Free energy of a spin-3/2 Heisenberg cluster of six sites

Quantum spins a, b, c, d, e, f of size 3/2 have H = ΣJ S·S′ = a·b + a·e + b·c + b·d + b·e + b·f + c·d + d·e. With ħ and Boltzmann's constant 1, bound F = −T ln Z at T = 3.

Bounds are rounded outwards (lower ones down, upper ones up), and the gaps between them come from the printed numbers.

There are 4⁶ = 4096 states. With X = S(S + 1) = 15/4, the means mₙ of Hⁿ over them are m₁ = 0, m₂ = ΣJ²XX′/3 = (8×(15/4)²)/3 = 75/2 and, with three triangles, abe, bcd and bde, m₃ = (2/3)ΣΠ(JX) − ΣJ³XX′/6 = (2/3)(3×3375/64) − (225/2)/6 = 2775/32. Exact integer traces give the next ones as 128055/32, 1585425/64, 171631995/256, 3403585815/512.

Adding angular momenta, (a·b + a·e + b·e) ≥ −21/4, (b·c + b·d + c·d) ≥ −21/4, b·f ≥ −15/4 and d·e ≥ −15/4, so H ≥ −18. Parallel spins give the ceiling 18.

Z/4096 is the mean over the spectrum of φ(x) = exp(−(1/3)x), whose derivatives alternate in sign. A Gauss, Radau or Lobatto rule replaces the spectrum by a few weighted nodes with the same first K moments. It fixes none, one or both of those two ends as nodes, and the others are the roots of an orthogonal polynomial. By Hermite's remainder it overestimates Z if it has a node at −18, and otherwise underestimates it.
K = 2: Radau gives (25/241) φ(−18) + (216/241) φ(25/12) ≈ 41.85 + 0.45, so F ≥ −36.188.
   Radau gives (216/241) φ(−25/12) + (25/241) φ(18) ≈ 1.795 + 0.0003, so F ≤ −26.708.
K = 3: Lobatto gives 0.050308 φ(−18) + 0.8845 φ(−0.3027) + 0.06518 φ(18) ≈ 20.296 + 0.978 + 0.0002, so F ≥ −34.126.
   Gauss, from the roots of 16x² − 37x − 600, gives 0.5928 φ(−5.076) + 0.4072 φ(7.388) ≈ 3.219 + 0.035, so F ≤ −28.492.
K = 4: Radau, from the roots of 280000x² − 1628464x − 8456325, gives 0.018316 φ(−18) + 0.69390 φ(−3.3095) + 0.2878 φ(9.125) ≈ 7.389 + 2.091 + 0.014, so F ≥ −31.706.
   Radau, from the roots of 208960x² + 497744x − 5792325, gives 0.42652 φ(−6.5890) + 0.5446 φ(4.207) + 0.02884 φ(18) ≈ 3.8353 + 0.1340 + 0.0001, so F ≤ −29.089.
K = 5: Lobatto, from the roots of x² − 0.712994x − 28.6566, gives 0.008941 φ(−18) + 0.53812 φ(−5.0085) + 0.4314 φ(5.722) + 0.02155 φ(18) ≈ 3.607 + 2.857 + 0.064 + 5×10⁻⁵, so F ≥ −30.582.
   Gauss, from the roots of x³ − 5.122x² − 94.87x + 105.3, gives 0.2699 φ(−8.134) + 0.6026 φ(1.062) + 0.1275 φ(12.19) ≈ 4.062 + 0.423 + 0.002, so F ≤ −29.456.
K = 6: Radau, from the roots of x³ − 9.2973x² − 70.584x + 231.45, gives 0.004151 φ(−18) + 0.3784 φ(−6.626) + 0.5275 φ(2.627) + 0.08994 φ(13.30) ≈ 1.675 + 3.445 + 0.220 + 0.001, so F ≥ −29.980.
   Radau, from the roots of x³ + 1.763x² − 78.47x − 85.49, gives 0.1772 φ(−9.248) + 0.5742 φ(−1.079) + 0.2349 φ(8.565) + 0.01373 φ(18) ≈ 3.866 + 0.823 + 0.014 + 3×10⁻⁵, so F ≤ −29.597.

Twenty traces took 18 s. Gaps are relative to −T ln 4096 − F, which is 4.73 at the last row's midpoint, and some odd K are skipped.
K | F ≥ | F ≤ | gap
6 | −29.980 | −29.597 | 8.1%
7 | −29.775 | −29.655 | 2.5%
8 | −29.709 | −29.675 | 0.72%
9 | −29.6901 | −29.6816 | 0.18%
10 | −29.6855 | −29.6834 | 0.044%
12 | −29.684013 | −29.683921 | 0.0019%
14 | −29.6839470 | −29.6839439 | 6.6×10⁻⁵%
For the lower bound at K = 6, the bond-by-bond floor −30 gives −31.361, and the floor −14.31 from a certified diagonalization gives −29.815.

The susceptibility has χT = tr M²e^(−H/T)/Z, with M = ΣSᶻ. The same rules bound that trace, on the spectrum weighted by M², and it is divided by the opposite bound on Z. The mean of M² over all states is ΣX/3 = 15/2, that of M²H is (2/9)ΣJXX′ = 25, and higher powers of H give 3275/8, 7445/2, 3867225/64, 198155455/256. With K = 12:
T | F ≥ | F ≤ | χT ≥ | χT ≤
12 | −101.273 | −101.272 | 5.826 | 5.827
6 | −52.625 | −52.624 | 4.793 | 4.794
3 | −29.685 | −29.683 | 3.742 | 3.743
3/2 | −19.91 | −19.86 | 2.89 | 3.09
3/4 | −17.37 | −16.12 | 0.43 | 19.28